Hydrogen in a hard sphere with an axial octupole

In atomic units and without spin, H = ½p² − 1/r + 0.01(2z³ − 3x²z − 3y²z) in the continuum ball r < 4, with ψ = 0 at its wall. Enclose E, the lowest level with L_z = 0. Levels are counted within that sector.

Bounds are rounded outwards (lower ones and floors down, upper ones up). Gaps come from the printed numbers.

Split off U = 0.01(2z³ − 3x²z − 3y²z), which is at least −1.28 in the ball. The rest separates, and local energies bound its first levels:
level | orbital | at least | with U = −1.28
1 | 1s | −0.4833 | −1.7633
2 | 2p | 0.1435 | −1.1365
3 | 2s | 0.4202 | −0.8598
4 | 3d | 0.6213 | −0.6587
5 | 4f | 1.1430 | −0.1370
6 | 3p | 1.2615 | −0.0185
7 | 5g | 1.7299 | 0.4499

Try f = (4 − r)Y(0, 0), where Y(ℓ, m) are normalized spherical harmonics with Condon–Shortley signs.
  (2z³ − 3x²z − 3y²z)Y(0, 0) = r³[(2√7/7)Y(3, 0)], and ⟨r³⟩ = 80/7.
With ⟨½p²⟩ = 5/16 and ⟨1/r⟩ = 5/8, E ≤ 0.3125 − 0.625 ≤ −0.3125, and the variance is 0.1900. Temple's bound E ≥ ⟨H⟩ − variance/(ρ − ⟨H⟩) needs a floor ρ under level 2 but above ⟨H⟩, and −1.1365 is too low.

To raise it, replace U by sU − 1.28(1 − s), so that every level rises with s. A floor ρ for one level then stays valid at larger s. There, each negative root of (H − ρ)v = μ(H − ρ)²v in a basis gives a floor ρ + 1/μ for one of the levels below (Lehmann). With 105 polynomials, and each s chosen beforehand from their Ritz values:
s | floor used | new floors, from level 1 | seconds, given the matrices
0.35 | 0.4499 for level 7 | −1.3156, −0.6923, −0.4154, −0.2129, 0.3108, 0.4253 | 0.004
0.4 | 0.4253 for level 6 | −1.2517, −0.6294, −0.3525, −0.1495, 0.3748 | 0.004
0.8 | 0.3748 for level 5 | −0.7408, −0.1324, 0.1452, 0.3548 | 0.003
0.95 | 0.3548 for level 4 | −0.5494, 0.0512, 0.3291 | 0.003
1 | 0.3291 for level 3 | −0.4856, 0.1121 | 0.003
With ρ = 0.1121 as the floor for level 2, the single function f gives E ≥ −0.31250 − 0.1900/0.4246 ≥ −0.76. Two orthogonal functions, each normalized, do better:
function | row of H | row of H² | coefficient
(4 − r)Y(0, 0) | −0.313, 0.331 | 0.2876, 0.0188 | 5
(4 − r)(r − 2)Y(0, 0) | 0.331, 0.438 | 0.0188, 0.9602 | −1
That mixture has ⟨H⟩ ≈ −10.697/26 ≈ −0.411, ⟨H²⟩ ≈ 7.9622/26 ≈ 0.3062 and variance 0.137, so −0.68 ≤ E ≤ −0.41.

Lehmann's lower bound is Temple's for the best mixture. Here it and Ritz's upper bound use polynomials in r, x, y and z that vanish at the wall, and Δ ≈ 0.598 is the distance to level 2.
degree | functions | Lehmann from 0.1121 | Ritz | gap/Δ | seconds, given the matrices
1 | 1 | −0.76 | −0.31 | 0.75 | 0.002
2 | 3 | −0.68 | −0.43 | 0.42 | 0.002
3 | 6 | −0.567 | −0.477 | 0.15 | 0.002
4 | 10 | −0.496 | −0.484 | 0.020 | 0.002
5 | 15 | −0.48612 | −0.48552 | 0.0010 | 0.003
7 | 28 | −0.485580 | −0.485552 | 4.7e-5 | 0.003
9 | 45 | −0.48555546 | −0.48555524 | 3.7e-7 | 0.003
The first floor, −1.1365, is below E itself.

The best function has ⟨2z³ − 3x²z − 3y²z⟩ ≈ −0.472 (f has 0), and its largest weights are 0.9985 on Y(0, 0), 0.0014 on Y(3, 0), 1.2e-5 on Y(2, 0), 3.2e-6 on Y(4, 0) and 2.9e-6 on Y(6, 0) (uncertified).

Scaling the applied field:
factor | steps in s | level 2's floor before | after | lower | upper
0.1 | 1 | 0.0155 | 0.1432 | −0.483288 | −0.483287
0.3 | 2 | −0.2405 | 0.1407 | −0.483467 | −0.483466
0.7 | 3 | −0.7525 | 0.1283 | −0.484371 | −0.484370
1 | 5 | −1.1365 | 0.1121 | −0.485556 | −0.485555
1.3 | 7 | −1.5205 | 0.0891 | −0.487218 | −0.487217